Making a bootstrap see the offset charge of a Cooper-pair box with Josephson energy −4 cos φ + 0.5 sin 2φ

An island has H = 4(n − g)² + V in units of e²/2C, with V = −4 cos φ + 0.5 sin 2φ and offset charge g = 0.1. The phase has period 2π, and n = −i d/dφ counts Cooper pairs, with no cut-off. Bound the ground energy E₀.

Bounds, including those on ε and the shift, are rounded outwards (lower ones down, upper ones up). Gaps and percentages come from the printed numbers.

The charging energy is 4n² − 0.8n + 0.04. With u = exp(iφ), n − g has the same commutators as n, so squares alone can't prove more than the ground energy at g = 0. But charges are integers, which makes P = n(n − 1) nonnegative.

The bound that ignores the offset is min ε, where ε is the local energy of any exp F at g = 0. Take
  F = 0.55 cos φ − 0.03 sin 2φ
  ∂F = −0.55 sin φ − 0.06 cos 2φ
  ε = −0.6122 − 1.8 cos φ + 0.132 sin φ + 0.605 cos 2φ + 0.02 sin 2φ − 0.132 sin 3φ − 0.0072 cos 4φ
A sum of squares proves ε ≥ −1.95, so E₀ ≥ −1.95. With more harmonics,
  F = 0.75 cos φ − 0.04 sin φ − 0.04 cos 2φ − 0.02 sin 2φ
  ε = −1.1442 − 0.7664 cos φ − 0.0272 sin φ + 0.4818 cos 2φ + 0.06 sin 2φ − 0.2464 cos 3φ − 0.1072 sin 3φ + 0.0096 cos 4φ + 0.0128 sin 4φ
Now ε ≥ −1.7, so E₀ ≥ −1.7.

Level L imposes ⟨O†O⟩ ≥ 0 on products of up to L of V's exponentials, or up to L − 1 and one charge, and ⟨O†PO⟩ ≥ 0 on products of up to L − 1. The duals are checked exactly. The gap is the distance to the best upper bound, relative to the shift E₀(g) − E₀(0) ≈ 0.0109.

L | free moments | lower bound without P | with P | gap | seconds
1 | 14 | −1.633 | −1.633 | 11 | 0.03
2 | 38 | −1.5267 | −1.5179 | 0.38 | 0.1
3 | 62 | −1.524600 | −1.513751 | 0.0039 | 0.5
4 | 86 | −1.52457832 | −1.51370846 | 3.1×10⁻⁵ | 1
5 | 110 | −1.524578139 | −1.513708120 | 2.8×10⁻⁷ | 2

A trial state with |n| ≤ 30 gives E₀ ≤ −1.513708117. At g = 0, the last bound without P and a similar trial state put E₀(0) in [−1.524578139, −1.524578137], so the shift lies in [0.010870017, 0.010870022]. At level 2 the heaviest term with P is about 0.47 O†PO, with O ≈ 1 − 0.2i − 0.1u − 0.4u⁻¹ + 0.1iu⁻¹ + 0.1u⁻², rounded to tenths and without any smaller terms.

kept at level 3 (selected cases) | lower bound | part of the full gain
no P | −1.52460 | 0%
only ⟨P⟩ ≥ 0 | −1.52460 | 0%
⟨O†PO⟩ with up to one exponential | −1.51515 | 87.2%
everything | −1.51376 | 100%

The last optimum without P has ⟨n⟩ = g and ⟨n(n − 1)⟩ = 0.15, so ⟨P⟩ ≥ 0 by itself doesn't exclude it.

As the offset varies:

g | E₀, from level 3 and a trial state
0.2 | [−1.484537, −1.484495]
0.3 | [−1.4467562, −1.4467488]
0.4 | [−1.4147414, −1.4147401]
0.5 | [−1.4021346, −1.4021341]